Local energies for Rydberg atoms with blockade on the complete bipartite graph of 2 + 3 sites

The bonds ⟨ij⟩ are 1–3, 1–4, 1–5, 2–3, 2–4, 2–5. Each atom is 0 or 1 (excited, at energy δ), and bonded atoms are never both excited. Each allowed flip has amplitude −g. Enclose the lowest eigenvalue E₀ for
  (a) g = 2 on sites 1, 2 and 3 elsewhere; δ = −1
  (b) g = 1; δ = 2 on sites 1, 2 and 4 elsewhere
  (c) g = 3 on sites 1, 2 and 1 elsewhere; δ = −1

Bounds are rounded outwards (lower ones down, upper ones up). Percentages come from the rounded numbers as printed.

(a) No off-diagonal element is positive, so by Perron–Frobenius some ground state is nonnegative and has every symmetry. Up to the site permutations (3 4 5), (1 2) and (3 4), the amplitudes (with their weights) are ψ₁ on 00000 (1), ψ₂ on 10000 (2), ψ₃ on 00100 (3), ψ₄ on 11000 (1), ψ₅ on 00110 (3), ψ₆ on 00111 (1). The weight w counts the configurations that share an amplitude. H is symmetric for the squared norm Σ wψ², and ⟨H⟩ = Σ wψ(Hψ)/Σ wψ². On the amplitudes, H acts as
  (Hψ)₁ = −4ψ₂ − 9ψ₃
  (Hψ)₂ = −2ψ₁ − ψ₂ − 2ψ₄
  (Hψ)₃ = −3ψ₁ − ψ₃ − 6ψ₅
  (Hψ)₄ = −4ψ₂ − 2ψ₄
  (Hψ)₅ = −6ψ₃ − 2ψ₅ − 3ψ₆
  (Hψ)₆ = −9ψ₅ − 3ψ₆
The row sums are −13, −5, −10, −6, −11, −12, so E₀ ≥ −13 (Gershgorin).

For any positive ψ, the lowest level is a weighted average of the entry-by-entry ratios Hψ/ψ, as the overlap of ψ with that nonnegative ground state shows. So the least ratio is a lower bound (Barta), while ⟨H⟩ is an upper bound. ψ = (4, 1, 4, 1, 5, 6) gives Hψ = (−40, −11, −46, −6, −52, −63), with ratios −10, −11, −11.5, −6, −10.4, −10.5. The least gives E₀ ≥ −23/2 = −11.5, and ⟨H⟩ = (−160 − 22 − 552 − 6 − 780 − 378)/(16 + 2 + 48 + 1 + 75 + 36) = −949/89 ≤ −10.6629.

ψ = (12, 3, 13, 2, 15, 18) gives Hψ = (−129, −31, −139, −16, −162, −189), with ratios of about −10.75, −10.33, −10.69, −8, −10.8, −10.5. The least gives E₀ ≥ −54/5 = −10.8, and ⟨H⟩ = (−1548 − 186 − 5421 − 32 − 7290 − 3402)/(144 + 18 + 507 + 4 + 675 + 324) = −941/88 ≤ −10.6931.

ψ = (47, 11, 51, 6, 59, 69) gives Hψ = (−503, −117, −546, −56, −631, −738), with ratios of about −10.70, −10.64, −10.71, −9.33, −10.69, −10.70. The least gives E₀ ≥ −182/17 ≥ −10.7059, and ⟨H⟩ = (−23641 − 2574 − 83538 − 336 − 111687 − 50922)/(2209 + 242 + 7803 + 36 + 10443 + 4761) ≤ −10.6965.

Hence −10.7059 ≤ E₀ ≤ −10.6965, a gap of 0.12% of the trial energy's depth below the best unsymmetrized configuration (at −3). Numerically (uncertified) E₀ ≈ −10.69692, so the lower bound has 96% of the slack.

(b) Now
  (Hψ)₁ = −2ψ₂ − 3ψ₃
  (Hψ)₂ = −ψ₁ + 2ψ₂ − ψ₄
  (Hψ)₃ = −ψ₁ + 4ψ₃ − 2ψ₅
  (Hψ)₄ = −2ψ₂ + 4ψ₄
  (Hψ)₅ = −2ψ₃ + 8ψ₅ − ψ₆
  (Hψ)₆ = −3ψ₅ + 12ψ₆
The row sums are −5, 0, 1, 2, 5, 9, so E₀ ≥ −5.

ψ = (6, 2, 2, 1, 1, 1) gives Hψ = (−10, −3, 0, 0, 3, 9), with ratios of about −1.67, −1.5, 0, 0, 3, 9. The least gives E₀ ≥ −5/3 ≥ −1.6667, and ⟨H⟩ = (−60 − 12 + 9 + 9)/(36 + 8 + 12 + 1 + 3 + 1) = −54/61 ≤ −0.8852.

ψ = (14, 5, 3, 2, 1, 1) gives Hψ = (−19, −6, −4, −2, 1, 9), with ratios of about −1.36, −1.2, −1.33, −1, 1, 9. The least gives E₀ ≥ −19/14 ≥ −1.3572, and ⟨H⟩ = (−266 − 60 − 36 − 4 + 3 + 9)/(196 + 50 + 27 + 4 + 3 + 1) = −354/281 ≤ −1.2597.

ψ = (87, 30, 18, 12, 4, 1) gives Hψ = (−114, −39, −23, −12, −5, 0), with ratios of about −1.31, −1.3, −1.28, −1, −1.25, 0. The least gives E₀ ≥ −38/29 ≥ −1.3104, and ⟨H⟩ = (−9918 − 2340 − 1242 − 144 − 60)/(7569 + 1800 + 972 + 144 + 48 + 1) = −6852/5267 ≤ −1.3009.

Hence −1.3104 ≤ E₀ ≤ −1.3009, a gap of 0.73% of the trial energy's depth below the best unsymmetrized configuration (at 0). Numerically E₀ ≈ −1.30123, so the lower bound has 97% of the slack.

(c) Now
  (Hψ)₁ = −6ψ₂ − 3ψ₃
  (Hψ)₂ = −3ψ₁ − ψ₂ − 3ψ₄
  (Hψ)₃ = −ψ₁ − ψ₃ − 2ψ₅
  (Hψ)₄ = −6ψ₂ − 2ψ₄
  (Hψ)₅ = −2ψ₃ − 2ψ₅ − ψ₆
  (Hψ)₆ = −3ψ₅ − 3ψ₆
The row sums are −9, −7, −4, −8, −5, −6, so E₀ ≥ −9.

ψ = (5, 5, 2, 6, 1, 1) gives Hψ = (−36, −38, −9, −42, −7, −6), with ratios −7.2, −7.6, −4.5, −7, −7, −6. The least gives E₀ ≥ −38/5 = −7.6, and ⟨H⟩ = (−180 − 380 − 54 − 252 − 21 − 6)/(25 + 50 + 12 + 36 + 3 + 1) = −893/127 ≤ −7.0314.

ψ = (12, 13, 3, 15, 2, 2) gives Hψ = (−87, −94, −19, −108, −12, −12), with ratios of about −7.25, −7.23, −6.33, −7.2, −6, −6. The least gives E₀ ≥ −29/4 = −7.25, and ⟨H⟩ = (−1044 − 2444 − 171 − 1620 − 72 − 24)/(144 + 338 + 27 + 225 + 12 + 4) = −43/6 ≤ −7.1666.

ψ = (41, 45, 8, 52, 4, 3) gives Hψ = (−294, −324, −57, −374, −27, −21), with ratios of about −7.17, −7.2, −7.125, −7.19, −6.75, −7. The least gives E₀ ≥ −36/5 = −7.2, and ⟨H⟩ = (−12054 − 29160 − 1368 − 19448 − 324 − 63)/(1681 + 4050 + 192 + 2704 + 48 + 9) ≤ −7.1875.

Hence −7.2 ≤ E₀ ≤ −7.1875, a gap of 0.30% of the trial energy's depth below the best unsymmetrized configuration (at −3). Numerically E₀ ≈ −7.1880, so the lower bound has 96% of the slack.